Sharing the kinetic energy among the terms of the potential 0.25r^(3/2) + 0.5r² + r³ in four dimensions

In the continuum in four dimensions, H = −∇² + V(r) (ħ = 1, mass ½), with V(r) = 0.25r^(3/2) + 0.5r² + r³. Bound the lowest level E for ℓ = 0, ℓ = 2 and ℓ = 4 by splitting H into three one-term problems. Errors, in brackets, are relative to the kinetic energy.

Bounds are rounded outwards (lower ones down, upper ones up), and the scaled levels ε are rounded down. Errors come from the printed numbers.

Give each term a share x of T = −∇². The lowest level of a sum is at least the sum of the lowest levels, which by scaling are 0.25^(4/7) x^(3/7) ε for 0.25r^(3/2), √0.5 √x ε for 0.5r² and x^(3/5) ε for r³. Each ε is the level for coefficients of unit size. It depends on λ, where the centrifugal term is (λ² − ¼)/r². For r², ε = 2 + 2λ. Validated node counts bound ε from below in the other cases. The best shares make ⟨T⟩ equal in the pieces' own ground states. Next, λ²/r² can have its own shares y, so that a piece's kinetic part is proportional to x(−d²/dr² − 1/(4r²)) + yλ²/r², and its own λ is λ√(y/x). The best y make the pieces agree on ⟨1/r²⟩ too. Moments are uncertified, as is a piece's slack, which is its energy in the true state minus its lowest level. Errors are measured from the middle of the true level's interval.

For ℓ = 0, λ = 1, and the true level has 5.741248 < E < 5.741249, ⟨T⟩ ≈ 3.24 and ⟨1/r²⟩ ≈ 1.57. With ε = 3.49335, 4 and 4.78991, equal shares give 0.988 + 1.633 + 2.478, or E ≥ 5.09 (20%), and ⟨T⟩ ≈ 1.27, 2.45 and 4.46. Shares 0.0649, 0.191 and 0.7441 give 0.48997 + 1.23612 + 4.01149, or E ≥ 5.7375 (0.12%), with ⟨T⟩ ≈ 3.24, 3.24 and 3.23, and ⟨1/r²⟩ ≈ 1.66, 1.62 and 1.54. With both kinds of share:
term | x | y | own λ | ε | level | ⟨1/r²⟩ | share of slack
0.25r^(3/2) | 0.057 | 0.0732 | 1.1332 | 3.69759 | 0.490555 | 1.57 | 39%
0.5r² | 0.18 | 0.204 | 1.0646 | 4.12916 | 1.238748 | 1.57 | 39%
r³ | 0.763 | 0.7228 | 0.97330 | 4.71671 | 4.010088 | 1.57 | 22%
This sums to E ≥ 5.7393 (0.060%), so y removes 48% of the error. The radial function exp(−½(r/b)²) has ⟨H⟩ ≈ 2/b² + 0.40209b^(3/2) + b² + 3.32335b³. At b = 0.785 that is 3.24557 + 0.27966 + 0.61623 + 1.60763, so E ≤ 5.7491 (0.24%). The radial function exp(−½(r/b)^2.2) has ⟨H⟩ ≈ 2.3805001/b² + 0.354931b^(3/2) + 0.843117b² + 2.542342b³. At b = 0.858 that is 3.233655 + 0.282082 + 0.620672 + 1.605816, so E ≤ 5.74223 (0.030%).

For ℓ = 2, λ = 3, and the true level has 12.353012 < E < 12.353013, ⟨T⟩ ≈ 7.05 and ⟨1/r²⟩ ≈ 0.576. With ε = 6.4089, 8 and 10.6924, equal shares give 1.812 + 3.266 + 5.531, or E ≥ 10.60 (25%), and ⟨T⟩ ≈ 2.33, 4.90 and 9.96. Shares 0.0481, 0.161 and 0.7909 give 0.79060 + 2.26980 + 9.28855, or E ≥ 12.3489 (0.058%), with ⟨T⟩ ≈ 7.04, 7.05 and 7.05, and ⟨1/r²⟩ ≈ 0.596, 0.587 and 0.572. With both kinds of share:
term | x | y | own λ | ε | level | ⟨1/r²⟩
0.25r^(3/2) | 0.039 | 0.0515 | 3.4474 | 7.02791 | 0.79243 | 0.576
0.5r² | 0.14 | 0.168 | 3.2863 | 8.57267 | 2.26812 | 0.575
r³ | 0.821 | 0.7805 | 2.9251 | 10.4586 | 9.29136 | 0.576
This sums to E ≥ 12.3519 (0.016%), so y removes 73% of the error. The radial function r² exp(−½(r/b)^2.2) has ⟨H⟩ ≈ 5.012251/b² + 0.585472b^(3/2) + 1.599266b² + 6.19426b³. At b = 0.843 that is 7.053061 + 0.453156 + 1.136517 + 3.710839, so E ≤ 12.35358 (0.0080%).

For ℓ = 4, λ = 5, and the true level has 19.497999 < E < 19.498000, ⟨T⟩ ≈ 11.2 and ⟨1/r²⟩ ≈ 0.368. With ε = 9.1124, 12 and 17.2122, equal shares give 2.58 + 4.90 + 8.90, or E ≥ 16.3 (29%), and ⟨T⟩ ≈ 3.31, 7.35 and 16.0. Shares 0.0396, 0.144 and 0.8164 give 1.03421 + 3.21994 + 15.23976, or E ≥ 19.4939 (0.037%), with ⟨T⟩ ≈ 11.2, 11.2 and 11.2, and ⟨1/r²⟩ ≈ 0.377, 0.373 and 0.367. With both kinds of share:
term | x | y | own λ | ε | level | ⟨1/r²⟩
0.25r^(3/2) | 0.031 | 0.0415 | 5.7851 | 10.1358 | 1.035773 | 0.368
0.5r² | 0.13 | 0.148 | 5.3349 | 12.6698 | 3.230178 | 0.368
r³ | 0.839 | 0.8105 | 4.9143 | 16.923 | 15.231214 | 0.368
This sums to E ≥ 19.49716 (0.0075%), so y removes 80% of the error. The radial function r⁴ exp(−½(r/b)^2.2) has ⟨H⟩ ≈ 7.7683728/b² + 0.779372b^(3/2) + 2.3202984b² + 10.554136b³. At b = 0.833 that is 11.195411 + 0.592533 + 1.610030 + 6.100391, so E ≤ 19.49837 (0.0033%).